Temple and Schur bounds for V₅ as an open chain of 5

All 5 sites are V⁴⁺ (s = 1/2). H = Σ J Sᵢ·Sⱼ over 4 bonds (model values, cm⁻¹):
J = 60 on 2–3, 3–4, 4–5
J = 50 on 1–2
Bound E(S), the lowest energy of total spin S, and find the ground state's spin.

Bounds are rounded outwards (lower ones down, upper ones up), and the terms of Schur's sum are rounded up. Errors and differences come from the printed numbers.

With S(…) summing spins, H is H₀ = 50 S₁·S₂ + 60 S(3,5)·S₄ plus V = 60 S₂·S₃. If S(1,2), S(3,5) and S(3,4,5) have spins a, b and c, H₀ has Kambe's levels ε = 25 a(a+1) − 30 b(b+1) + 30 c(c+1) − 60. Also 60 S₂·S₃ ≥ −60×(1/2)×(1/2 + 1) = −45.

By Weyl, a sector's nth level is at least its nth ε − 45; ρ is this bound for n = 2. Its first Kambe state has ⟨H⟩ = η ≥ E, where each bond of V adds J × projection factors × the dot product of the groups it joins. V's squared elements w to other states follow from 6j symbols, and only nonzero ones are listed. Temple gives E ≥ η − Σw/(ρ − η) if η < ρ. The Schur complement gives E ≥ L if L < ρ and Σ w/(ε − 45 − L) ≤ η − L.

S = 1/2, 5 multiplets: (a, b, c) = (0, 1, 1/2) at ε = −97.5, (1, 1, 1/2) at −47.5, (0, 0, 1/2) at −37.5, (1, 0, 1/2) at 12.5, …
  η = −97.5 + 0 = −97.5, and ρ = −92.5.
  To (1, 1, 1/2) at −47.5: w = 60²×1/12 = 300
  To (1, 0, 1/2) at 12.5: w = 60²×1/16 = 225
  To (1, 1, 3/2) at 42.5: w = 60²×1/24 = 150
  Temple: E ≥ −97.5 − 675/5 ≥ −232.5, worse than Weyl's −142.5.
  Schur: L = −115 works, as 300/22.5 + 225/82.5 + 150/112.5 ≤ 13.34 + 2.73 + 1.34 = 17.41 ≤ 17.5.

S = 3/2, 4 multiplets: (a, b, c) = (1, 1, 1/2) at ε = −47.5, (0, 1, 3/2) at −7.5, (1, 0, 1/2) at 12.5, (1, 1, 3/2) at 42.5.
  η = −47.5 + 60×(1/2)×(2/3)×(1/2) = −37.5, and ρ = −52.5.
  To (0, 1, 3/2) at −7.5: w = 60²×1/48 = 75
  To (1, 0, 1/2) at 12.5: w = 60²×1/48 = 75
  To (1, 1, 3/2) at 42.5: w = 60²×5/144 = 125
  Temple fails, as η ≥ ρ.
  Schur: L = −57.6 works, as 75/5.1 + 75/25.1 + 125/55.1 ≤ 14.71 + 2.99 + 2.27 = 19.97 ≤ 20.1.

Diagonalization certifies −110.153 ≤ E(1/2) ≤ −110.152. Errors from that upper end, relative to η − E ≈ −97.5 + 110.152 = 12.652, with Schur and Ritz keeping the lowest Kambe states exactly:
  Weyl: ≥ −142.5 (256%)
  Temple: ≥ −232.5 (967%)
  1 state: ≥ −115 (38%), ≤ −97.5 (100%)
  2 states: ≥ −113.2 (24%), ≤ −105.4 (38%)
  3 states: ≥ −112.0 (15%), ≤ −106.0 (33%)
  4 states: ≥ −110.253 (0.80%), ≤ −109.67 (3.8%)
Second-order perturbation theory, −97.5 − 300/50 − 225/110 − 150/140 ≈ −106.6, is too high by 28% of η − E.

For other spins Weyl gives E(5/2) ≥ −2.5 from (1, 1, 3/2). So S = 1/2 is lowest, by between −57.6 + 110.152 = 52.552 and −37.5 + 110.153 = 72.653 cm⁻¹.